Bounding an observable with 2-RDM conditions: two C–H σ bonds and one C–O σ bond of methyl nitrite with its C–H7 bond stretched to 2.45 Å

Methyl nitrite (CH₃NO₂, SMILES CON=O, with its heavy atoms numbered from the left), with its C–H7 bond stretched from 1.09 to 2.45 Å. Bond lengths in Å: C–O2 1.42; C–H5 1.09. We keep 6 electrons in 6 atom-centred combinations of RHF/6-31G* orbitals, and freeze the other 26. They are 1 = sp(C→O2), 2 = sp(O2→C), 3 = sp(C→H5), 4 = s(H5), 5 = sp(C→H7), 6 = s(H7).

H = Σ h_pq E_pq + ½ Σ (pq|rs)(E_pq E_rs − δ_qr E_ps), where E_pq = a_p†a_q + b_p†b_q, and a and b annihilate up and down electrons. Our bounds are for this finite model, defined by these rounded integrals, with h_pq = h_qp, (pq|rs) = (qp|rs) = (rs|pq) and all others zero. Repulsion integrals under 4 were replaced by their mean field. All energies are in millihartree.
h11 = −2679, h22 = −2793, h33 = −2726, h44 = −2039, h55 = −2460, h66 = −1524, h12 = −524, h13 = −141, h14 = −46, h15 = −59, h16 = 13, h23 = −57, h24 = −24, h25 = −14, h26 = 16, h34 = −417, h35 = −41, h36 = 4, h45 = 12, h46 = −7, h56 = 4
(11|11) = 739, (11|22) = 534, (11|33) = 624, (11|44) = 368, (11|55) = 559, (11|66) = 215, (22|22) = 1065, (22|33) = 386, (22|44) = 271, (22|55) = 379, (22|66) = 189, (33|33) = 824, (33|44) = 503, (33|55) = 577, (33|66) = 217, (44|44) = 818, (44|55) = 353, (44|66) = 176, (55|55) = 604, (55|66) = 259, (66|66) = 605
(12|12) = 18, (13|13) = 61, (14|14) = 6, (15|15) = 47, (34|34) = 14, (35|35) = 59, (45|45) = 7, (56|56) = 6
(11|12) = 32, (11|13) = 32, (11|14) = 16, (11|15) = 15, (11|26) = −4, (11|34) = −14, (11|35) = −17, (11|45) = 13, (11|56) = −23, (22|12) = 16, (22|13) = 37, (22|14) = 14, (22|15) = 11, (22|23) = −25, (22|24) = −5, (22|25) = −17, (22|26) = −8, (22|34) = −7, (22|35) = −21, (22|45) = 9, (22|56) = −19, (33|13) = 17, (33|15) = −20, (33|23) = 10, (33|25) = 9, (33|34) = 12, (33|56) = −24, (44|13) = 12, (44|14) = −23, (44|15) = −17, (44|23) = 5, (44|25) = 5, (44|34) = 25, (44|35) = −6, (44|45) = −31, (44|46) = −6, (44|56) = −8, (55|12) = 4, (55|13) = −6, (55|14) = 12, (55|15) = 19, (55|23) = 6, (55|25) = 5, (55|34) = −9, (55|35) = 23, (55|45) = 14, (55|56) = −15, (66|13) = −5, (66|15) = 9, (66|35) = 16, (66|45) = 8, (66|56) = −10
(12|13) = 9, (12|15) = 4, (12|35) = −4, (13|23) = −6, (13|35) = −11, (13|45) = −4, (14|15) = 5, (15|34) = −4, (15|35) = 12, (15|45) = 6, (34|45) = −4, (35|36) = −5

We want two-sided bounds on A = n4, the number of electrons in s(H5), in the lowest singlet. Which conditions matter for it? The variational 2-RDM (two-electron reduced density matrix) lower bound, or bootstrap, is a semidefinite program. Its unknowns are the one- and two-body moments (expectation values), and it minimizes ⟨H⟩ under conditions that the true state meets. The moments that it finds, the minimizer, need not be those of any state. They can be taken real, and averaged over spin rotations. We start with the sum rules ⟨N⟩ = 6, ⟨E_pq N⟩ = 6⟨E_pq⟩ and ⟨S²⟩ = 0, and with ⟨O†O⟩ ≥ 0 for every O that removes two electrons (the P condition), adds two (Q) or moves one (G). To bound A, we minimize ⟨A⟩ or ⟨−A⟩ instead, with the ceiling ⟨H⟩ ≤ −10352.41, which is just above the energy of the trial state. At each step we try further conditions, going on to larger ones, up to a limit, if none gains much. We shortlist them by their results, and from that list keep the cheapest that narrows the range at least half as much as the best. Tables also give the gain in the energy bound.

For orbital 1, say, α1 = a1†a1, β1 = b1†b1, α1′ = 1 − α1, n1 = E11, m1 = 2 − n1, q1 = n1 − 1, S1 is its spin, and s1 projects on single occupation. A configuration lists the number of electrons in each orbital. We compare with a trial state, here the lowest singlet eigenvector, at −10352.414. Its main configurations, with their weights rounded down, are 111111 25.7%, 021111 19.1%, 112011 11.6%, 022011 9.6%, 110211 6.7%, 020211 4.4%. Numbers are computed in floating point unless they are called proved. Proved bounds are rounded outwards. Unproved energies and gains can be off by 1 in their last digit, as we round them so that they add up. Working uses the printed numbers, an expectation value given without working uses the unrounded moments, and a 0 may be a small number rounded.

The trial state has ⟨A⟩ = 0.8713. Adding λA to H, made Hermitian, would change its energy by λ⟨A⟩ − ½χλ² to second order, with χ = 0.83 per hartree. So actual states with a small extra energy g can shift ⟨A⟩ by about √(2χg). P, Q and G bound the energy by −10357.728, which is g = 5.318 below the ceiling, and that suggests a range of ±0.0940. Diagonalizing H + λA for all λ shows that actual singlet states within that g shift it by −0.0935 and +0.0943 at most.

Step 1. The range is 0.7777 to 0.9648, a width of 0.1871. We always look at the end that is further from the trial state's value. Here that is the lower end, the minimizer of ⟨A⟩. We show a few of the moments, rounded, in units of 10⁻⁴. We mostly pick ones that differ a lot from the trial state's, or that A or a test below depends on.
moment | meaning | trial state | minimizer
n4 | electrons in s(H5) | 8713 | 7777
q3 | excess electrons in sp(C→H5) | 1363 | 2276
q4 | excess electrons in s(H5) | −1287 | −2223
s5 | sp(C→H7) singly occupied | 8479 | 8433
S2·S5 | spin correlation of sp(O2→C) and sp(C→H7) | −127 | −244
E65 | an electron from sp(C→H7) to s(H7) | 6852 | 6912
E31² | a pair from sp(C→O2) to sp(C→H5) | −89 | −224
Against the trial state, the minimizer changes the terms of H that move no electrons by −14.31. Among the others, it saves most on moving an electron from sp(C→H7) to s(H7) (−2.71), then a pair from sp(C→O2) to sp(C→H5) (−0.82).

In the first two steps we search separately for broken equations ⟨[H, E_pq]⟩ = 0, and may reserve a numbered test for one of them, even if other kinds of test promise more. To find the other numbered tests, we scan thousands of simple inequalities at the minimizer, and pick a few that it breaks, favouring short ones with a large estimated gain.

(1) An eigenstate's energy doesn't change to first order when sp(C→H5) is rotated into s(H5), so ⟨[H, E43]⟩ = 0. We write out the commutator's largest terms, with the moments as plain numbers, and add the others last.
⟨[H, E43]⟩ = ⟨−242 E43 + 293 E43m3 + 287 E43n4 − 428.5 q3 + 428.5 q4 − 256 E43q1 − 115 E43q2 + …⟩ = −242(0.9495) + 293(0.3432) + 287(0.3461) − 428.5(0.2276) + 428.5(−0.2223) − 256(−0.2928) − 115(0.2917) + 72.27 ≈ −108.99, which is impossible.

Erdahl's T2 condition is ⟨O†O + OO†⟩ ≥ 0 for any sum O of products of a creator followed by two annihilators. The three-body terms cancel.
(2) This tests the spins and occupations of sp(C→H5), sp(C→H7) and s(H7) with the T2 operators u = b5†a5a6, v = b2†a2a6 and w = b3†a3a6, writing (u,v) for ⟨u†v + vu†⟩.
(u,u) = ⟨α5β5′α6 + α5′β5α6′⟩ = ⟨β5 − α5β5 + α5α6 − β5α6⟩ = 4793 − 576 + 24 − 4233 = 8
(v,v) = ⟨α2β2′α6 + α2′β2α6′⟩ = ⟨β2 − α2β2 + α2α6 − β2α6⟩ = 6550 − 3910 + 3434 − 3298 = 2776
(w,w) = ⟨α3β3′α6 + α3′β3α6′⟩ = ⟨β3 − α3β3 + α3α6 − β3α6⟩ = 6138 − 3358 + 3117 − 3319 = 2578
(u,v) = ⟨−a2†b5†b2a5⟩ = −162
(u,w) = ⟨−a3†b5†b3a5⟩ = 196
(v,w) = ⟨−a2†b3†b2a3⟩ = −58
For O = 16u + v − w, (O,O) = 256(8) + 2776 + 2578 + 32(−162) − 32(196) − 2(−58) = −3938, which is impossible. The trial state gives 3754.

T1 is like T2, but for products of three annihilators. T2′ extends T2 by letting each of its two squares add its own single annihilators, on any of the same orbitals, to O. Braces limit O to some orbitals. Three sets in braces give the orbitals for each of O's three factors. Doublet or quartet limits O to that spin. We can ask that a few orbitals have a positive reduced density matrix, with only the electron numbers and spins that the other orbitals can complete. Its higher moments are new unknowns, shared with any other condition on those orbitals. The Brillouin conditions are ⟨[H, E_pq]⟩ = 0, which holds in any eigenstate. The stability condition is ⟨[O†, [H, O]]⟩ ≥ 0 for every combination O of the E_pq, which keeps N and S and so can't lower the energy.
A condition's cost is its number of Lagrange multipliers: one for an equation or inequality, and r(r + 1)/2 for each spin block with r rows, which makes 2034 for P, Q and G.
To search for good orbitals for a type of condition, we estimate the gains of many choices for the end that we look at, solve with up to three of the most promising, and list the best for that end. Other candidates may just take the orbitals of a numbered test. In all we solve with 17 conditions, and list 9.
condition | cost | energy gain | least ⟨A⟩ | greatest ⟨A⟩ | width
(1) alone | 1 | 0.000 | 0.8497 | 0.8928 | 0.0431
(2) with any coefficients | 6 | 0.247 | 0.7795 | 0.9624 | 0.1829
Brillouin conditions | 15 | 0.000 | 0.8599 | 0.8824 | 0.0225
density matrix of {3,4,5} | 105 | 0.698 | 0.7838 | 0.9583 | 0.1745
T2 on {2,3,5}†{6}{2,3,5} | 216 | 0.591 | 0.7824 | 0.9590 | 0.1766
T1 on {1,3,4,5} | 220 | 1.303 | 0.7894 | 0.9522 | 0.1628
T2′ on {3,4,5,6}†{3}{3,4,5} | 442 | 0.538 | 0.7824 | 0.9601 | 0.1777
doublet T2 on {3,4}†{3,5,6}{3,4,5,6} | 465 | 0.724 | 0.7838 | 0.9582 | 0.1744
stability condition | 666 | 0.000 | 0.7777 | 0.9648 | 0.1871
The Brillouin conditions close 0% of the energy gap, but 88% of the range. We keep (1) alone.

Step 2. We look at the upper end, the minimizer of ⟨−A⟩.
moment | meaning | trial state | minimizer
n4 | electrons in s(H5) | 8713 | 8928
q5 | excess electrons in sp(C→H7) | −304 | 15
S5·S6 | spin correlation of sp(C→H7) and s(H7) | −6331 | −6381
E31 | an electron from sp(C→O2) to sp(C→H5) | 286 | 457
E54 | an electron from s(H5) to sp(C→H7) | −593 | −1068

(3) An eigenstate's energy doesn't change to first order when sp(C→H5) is rotated into sp(C→H7), so ⟨[H, E53]⟩ = 0.
⟨[H, E53]⟩ = ⟨56 E43 + 401 E54 + 23 s5 − 31 E43n4 − 11.5 − 55.5 q3 + 14 E53E45 + …⟩ = 56(0.9554) + 401(−0.1068) + 23(0.8527) − 31(0.412) − 11.5 − 55.5(0.1284) + 14(−0.4764) + (−16.64) ≈ −24.42, which is impossible.

(4) This tests the amplitude for moving two electrons from sp(O2→C) and sp(C→H7) to s(H7) with the T2 operators u = b5†a5a6, v = b3†a3a6 and w = b6†a2a5.
(u,u) = ⟨α5β5′α6 + α5′β5α6′⟩ = ⟨β5 − α5β5 + α5α6 − β5α6⟩ = 5007 − 744 + 23 − 4277 = 9
(v,v) = ⟨α3β3′α6 + α3′β3α6′⟩ = ⟨β3 − α3β3 + α3α6 − β3α6⟩ = 5642 − 2678 + 2667 − 2933 = 2698
(w,w) = ⟨α2α5β6′ + α2′α5′β6⟩ = ⟨β6 + α2α5 − α2β6 − α5β6⟩ = 4909 + 3134 − 3046 − 4277 = 720
(u,v) = ⟨−a3†b5†b3a5⟩ = 229
(u,w) = ⟨a6†b6†b5a2⟩ = −62
(v,w) = 0
For O = 12u − v + w, (O,O) = 144(9) + 2698 + 720 − 24(229) + 24(−62) − 2(0) = −2270, which is impossible. The trial state gives 1781.

We solve with 14 conditions, and list 8.
condition | cost | energy gain | least ⟨A⟩ | greatest ⟨A⟩ | width
(3) alone | 1 | 0.000 | 0.8514 | 0.8904 | 0.0390
Brillouin conditions | 15 | 0.000 | 0.8599 | 0.8824 | 0.0225
density matrix of {3,4,5} | 105 | 0.698 | 0.8511 | 0.8911 | 0.0400
T1 on {1,3,4,5} | 220 | 1.303 | 0.8520 | 0.8899 | 0.0379
T2 on {3,5,6}†{2,6}{3,5} | 378 | 0.348 | 0.8500 | 0.8917 | 0.0417
quartet T2 on {1,2,3,4,5,6}†{3,5,6}{4,5,6} | 666 | 1.510 | 0.8525 | 0.8890 | 0.0365
stability condition | 666 | 0.000 | 0.8497 | 0.8928 | 0.0431
T2 on {3,4,5}†{3,4}{1,3,5} | 681 | 0.961 | 0.8508 | 0.8905 | 0.0397
We keep the Brillouin conditions.

Step 3. We look at the lower end, the minimizer of ⟨A⟩.
moment | meaning | trial state | minimizer
n4 | electrons in s(H5) | 8713 | 8599
S1·S2 | spin correlation of sp(C→O2) and sp(O2→C) | −3887 | −3920
S1·S5 | spin correlation of sp(C→O2) and sp(C→H7) | 115 | 252
S2·S6 | spin correlation of sp(O2→C) and s(H7) | 89 | 213
E65 | an electron from sp(C→H7) to s(H7) | 6852 | 7462

(5) This tests the amplitude for moving two electrons from sp(C→O2) and s(H5) to sp(C→H5) and sp(C→H7) with the T1 operators u = a1a2b3, v = a1a2b4 and w = a2b3a5.
(u,u) = ⟨α1α2β3 + α1′α2′β3′⟩ = ⟨1 − α1 − α2 − β3 + α1α2 + α1β3 + α2β3⟩ = 10
(v,v) = ⟨α1α2β4 + α1′α2′β4′⟩ = ⟨1 − α1 − α2 − β4 + α1α2 + α1β4 + α2β4⟩ = 26
(w,w) = ⟨α2β3α5 + α2′β3′α5′⟩ = ⟨1 − α2 − β3 − α5 + α2β3 + α2α5 + β3α5⟩ = 2420
(u,v) = ⟨−b4†b3 + b4†b3α1 + b4†b3α2⟩ = −12
(u,w) = ⟨−a5†a1 + a5†a1α2 + a5†a1β3⟩ = 51
(v,w) = ⟨a5†b3†b4a1⟩ = 202
For O = 9u + 9v − w, (O,O) = 81(10) + 81(26) + 2420 + 162(−12) − 18(51) − 18(202) = −1162, which is impossible. The trial state gives 1615.

A triangle inequality says that the probabilities of an occupation pattern on three spin orbitals and of its opposite have a nonnegative sum.
We solve with 17 conditions, and list 10.
condition | cost | energy gain | least ⟨A⟩ | greatest ⟨A⟩ | width
(5) with any coefficients | 6 | 0.000 | 0.8600 | 0.8824 | 0.0224
T2 on {1,2} | 39 | 0.000 | 0.8599 | 0.8824 | 0.0225
density matrix of {1,2,5} | 105 | 0.597 | 0.8606 | 0.8817 | 0.0211
density matrices of {1,2,5} and {1,2,6} | 210 | 0.637 | 0.8606 | 0.8816 | 0.0210
all triangle inequalities | 440 | 0.000 | 0.8599 | 0.8824 | 0.0225
stability condition | 666 | 0.000 | 0.8599 | 0.8824 | 0.0225
T1 on {1,2,3,4,5} | 875 | 3.184 | 0.8635 | 0.8778 | 0.0143
density matrices of {1,2,3,5} and {3,4,5,6} | 1720 | 3.987 | 0.8654 | 0.8762 | 0.0108
T2 on {1,2,4,5}†{1,5,6}{2,5,6} | 1896 | 1.203 | 0.8612 | 0.8811 | 0.0199
all of T1 | 2695 | 4.470 | 0.8667 | 0.8753 | 0.0086
We keep T1 on {1,2,3,4,5}.

Step 4. We look at the lower end, the minimizer of ⟨A⟩.
moment | meaning | trial state | minimizer
n4 | electrons in s(H5) | 8713 | 8635
s5 | sp(C→H7) singly occupied | 8479 | 8223
s6 | s(H7) singly occupied | 8586 | 8327
E65 | an electron from sp(C→H7) to s(H7) | 6852 | 7328
E65q4 | an electron from sp(C→H7) to s(H7), times excess electrons in s(H5) | −990 | −1213

(6) This tests the amplitude for moving an electron from sp(C→H7) to s(H7) with the T1 operators u = a3a4a5, v = a3a4a6 and w = a2a3a4.
(u,u) = ⟨α3α4α5 + α3′α4′α5′⟩ = ⟨1 − α3 − α4 − α5 + α3α4 + α3α5 + α4α5⟩ = 8
(v,v) = ⟨α3α4α6 + α3′α4′α6′⟩ = ⟨1 − α3 − α4 − α6 + α3α4 + α3α6 + α4α6⟩ = 13
(w,w) = ⟨α2α3α4 + α2′α3′α4′⟩ = ⟨1 − α2 − α3 − α4 + α2α3 + α2α4 + α3α4⟩ = 31
(u,v) = ⟨−a6†a5 + a6†a5α3 + a6†a5α4⟩ = −14
(u,w) = ⟨−a5†a2 + a5†a2α3 + a5†a2α4⟩ = −12
(v,w) = ⟨−a6†a2 + a6†a2α3 + a6†a2α4⟩ = −7
For O = 4u + 3v + 2w, (O,O) = 16(8) + 9(13) + 4(31) + 24(−14) + 16(−12) + 12(−7) = −243, which is impossible. The trial state gives 92.

We solve with 15 conditions, and list 9.
condition | cost | energy gain | least ⟨A⟩ | greatest ⟨A⟩ | width
(6) with any coefficients | 6 | 0.058 | 0.8636 | 0.8778 | 0.0142
T1 on {3}{4}{2,5,6} | 27 | 0.058 | 0.8636 | 0.8778 | 0.0142
quartet T1 | 210 | 0.115 | 0.8637 | 0.8777 | 0.0140
density matrices of {1,2,5}, {3,4,5} and {3,4,6} | 315 | 0.275 | 0.8640 | 0.8773 | 0.0133
T1 on {4,5}{4,5,6}{2,3,5,6} | 328 | 0.300 | 0.8645 | 0.8774 | 0.0129
quartet T2 on {1,4,5}†{1,3,4,5,6}{2,3,4,5,6} | 1035 | 0.610 | 0.8652 | 0.8769 | 0.0117
T2 on {3,4,5}†{3,4,5,6}{3,4,5,6} | 1347 | 0.184 | 0.8643 | 0.8776 | 0.0133
all of T1 | 2695 | 1.286 | 0.8667 | 0.8753 | 0.0086
T2′ on {3,4,5,6} | 2928 | 0.300 | 0.8646 | 0.8773 | 0.0127
We keep all of T1.

Step 5. We look at the lower end, the minimizer of ⟨A⟩.
moment | meaning | trial state | minimizer
n4 | electrons in s(H5) | 8713 | 8667
s5 | sp(C→H7) singly occupied | 8479 | 8315
s6 | s(H7) singly occupied | 8586 | 8419
E43 | an electron from sp(C→H5) to s(H5) | 9676 | 9691
E65 | an electron from sp(C→H7) to s(H7) | 6852 | 7164

We solve with 14 conditions, and list 7.
condition | cost | energy gain | least ⟨A⟩ | greatest ⟨A⟩ | width
T2′ on {1,2,5} | 606 | 0.000 | 0.8667 | 0.8753 | 0.0086
stability condition | 666 | 0.000 | 0.8667 | 0.8753 | 0.0086
T1 on {1,2,3,4,6} | 875 | 0.000 | 0.8667 | 0.8753 | 0.0086
T2′ on {1,2,3,5} | 2928 | 0.161 | 0.8672 | 0.8750 | 0.0078
T2 on {3,4,5,6}†{2,3,4,5,6}{2,3,4,5,6} | 5870 | 0.025 | 0.8669 | 0.8752 | 0.0083
T2′ on {1,2,3,4,5} | 10455 | 0.380 | 0.8682 | 0.8742 | 0.0060
T2 on {1,2,3,5,6}†{2,3,4,5}{1,2,3,5,6} | 14575 | 0.354 | 0.8679 | 0.8744 | 0.0065
We keep T2′ on {1,2,3,4,5}.

For comparison, we add whole conditions to P, Q and G in place of ours.
condition | cost | energy gap | width | width with the Brillouin conditions too
all of T1 | 2695 | 0.844 | 0.0750 | 0.0085
all of T2′ | 30201 | 0.060 | 0.0206 | 0.0021

For the conditions that we kept, the Lagrange multipliers write A and −A as constants plus terms with nonnegative expectation values (sum-of-squares certificates, too long to print). Rounding them and the trial state, checking in exact arithmetic and rounding the result outwards proves 0.8681 ≤ ⟨A⟩ ≤ 0.8742.